Barta bounds for the even (1,2) level of charges 4 and 3 in a plane at R = 1

An electron in ℝ² has H = −½Δ − 4/r_A − 3/r_B in atomic units, with A and B fixed 1 apart. With ξ = r_A+r_B and η = r_B−r_A, the even (1,2) state is f(ξ)g(η), where f has one node and g has 2 nodes. We enclose its energy E without any integral.

Bounds are rounded outwards (lower ones down, upper ones up). Gaps come from the printed bounds.

For E = −2p², 2r_Ar_B(H−E) acts on fg as the sum of
X = −(ξ²−1)∂² − ξ∂ + p²(ξ²−1) − 7ξ and Y = −(1−η²)∂² + η∂ + p²(1−η²) − η.
X's second eigenvalue α and Y's third β grow with p and cancel at this level, so α + β ≥ 0 at some p proves E ≥ −2p². Barta's inequality, applied between the nodes, keeps them within the ranges of Xf/f and Yg/g for trial functions with the right numbers of nodes. These ratios have poles unless Xf and Yg vanish at the nodes.

From below, take p = 1.198, t = (ξ−1)/(ξ+1) in [0,1), and f = (ξ+1)^(2.422) e^(−1.198ξ)h(t). Then Xf/f has the term (2.396×2.922 − 7)ξ ≥ 0.001112, and the rest is −7.0141 − 4.6551t − [t(1−t)²h″ + (0.5 − 1.948t − 3.344t²)h′]/h. Put h = (t−0.2097)exp(∫v dt) with v ≈ 0.2120, which makes Xf vanish at 0.2097. That makes the rest
−4.7358 − 0.1837t + 0.3749t² − 0.0450t³,
whose turning and end values are −4.7358 at t = 0, −4.7590 at 0.26 and −4.5895 at 1. Adding the ξ term's 0.001112, α ≥ −4.758.
Put g = (η+0.685)(η−0.79)exp(∫v dη) with v = ℓ + (η+0.685)(η−0.79)(−0.012), where ℓ ≈ 0.1907 + 0.2306η has the least degree that makes Yg vanish at −0.685 and 0.79. Then Yg/g = 1.4352 − η − 1.4352η² − (1−η²)(0.2707 + 0.0674η + 0.0490η² − 0.0056η³ + 0.0001η⁴) + η(0.1972 + 0.2319η − 0.012η²) − (−3.6193 − 0.8591η − 0.9250η² + 0.048η³), the last bracket coming from differentiating the factor (η+0.685)(η−0.79). That is
4.7838 − 0.0112η − 0.0566η² + 0.0130η³ + 0.0489η⁴ − 0.0056η⁵ + 0.0001η⁶,
whose turning and end values are 4.7800 at η = −1, 4.7716 at −0.77, 4.7843 at −0.10, 4.7632 at 0.75 and 4.7724 at 1. So β ≥ 4.763, α + β ≥ 0.005, and E ≥ −2(1.198)² ≥ −2.871. Here and below, coefficients are shown rounded, but each step and value uses the exact ones.

From above, take p = 1.19, and f = (ξ+1)^(2.441) e^(−1.19ξ)h(t). Then Xf/f has the term (2.38×2.941 − 7)ξ ≤ −0.00042, and the rest is −7.0301 − 4.7380t − [t(1−t)²h″ + (0.5 − 1.878t − 3.382t²)h′]/h. Put h = (t−0.2127)exp(∫v dt) with v ≈ 0.1989, which makes Xf vanish at 0.2127. That makes the rest
−4.7788 − 0.3108t + 0.3541t² − 0.0396t³,
whose turning and end values are −4.7788 at t = 0, −4.8508 at 0.48 and −4.7751 at 1. Adding the ξ term's −0.00042, α ≤ −4.775.
Put g = (η+0.684)(η−0.79)exp(∫v dη) with v = ℓ + (η+0.684)(η−0.79)(−0.014), where ℓ ≈ 0.1920 + 0.2284η has the least degree that makes Yg vanish at −0.684 and 0.79. Then Yg/g = 1.4161 − η − 1.4161η² − (1−η²)(0.2697 + 0.0637η + 0.0473η² − 0.0064η³ + 0.0002η⁴) + η(0.1995 + 0.2299η − 0.014η²) − (−3.6230 − 0.8723η − 0.9165η² + 0.056η³)
= 4.7694 + 0.0081η − 0.0473η² + 0.0002η³ + 0.0471η⁴ − 0.0064η⁵ + 0.0002η⁶,
whose turning and end values are 4.7676 at η = −1, 4.7529 at −0.71, 4.7697 at 0.09, 4.7621 at 0.71 and 4.7711 at 1. So β ≤ 4.772, α + β ≤ −0.003, and E ≤ −2(1.19)² ≤ −2.832.

At p = 1.198, α's floor −4.758 becomes −5.27 with the node 0.2097 at 0.1997 and −4.91 with the node 0.2097 at 0.2197. At p = 1.198, β's floor 4.763 becomes 4.42 with the node −0.685 at −0.735, 4.18 with the node −0.685 at −0.635, 3.56 with the node 0.79 at 0.74, 4.01 with the node 0.79 at 0.84 and 4.738 without the coefficient −0.012. Without (ξ+1)^(2.422), Xf/f would fall like −5.802ξ and give no bound.

Tuning p, the nodes and the polynomials in the two exponents, of the listed degrees in t and η, gives these bounds on E. It starts from a fit to the finite-difference results below. The slack is how far the floors lie under α and β at the true p.
degrees | lower | upper | gap/(−E) | slack under α, β | time
1, 2 | −2.872 | −2.827 | 1.6% | 0.02, 0.02 | 60 ms
1, 3 | −2.866 | −2.836 | 1.1% | 0.02, 0.009 | 70 ms
2, 4 | −2.8548 | −2.8531 | 0.060% | 0.002, 0.0003 | 60 ms
2, 5 | −2.8547 | −2.8533 | 0.049% | 0.002, 5×10⁻⁵ | 60 ms
3, 6 | −2.853566 | −2.853525 | 0.0014% | 2×10⁻⁵, 9×10⁻⁶ | 70 ms
4, 8 | −2.8535540 | −2.8535525 | 5.3×10⁻⁵% | 2×10⁻⁶, <10⁻⁶ | 0.1 s

Finite differences, uncertified, give E ≈ −2.85355 and α = −β ≈ −4.772, with f vanishing at t ≈ 0.212 and g vanishing at η ≈ −0.685 and 0.790.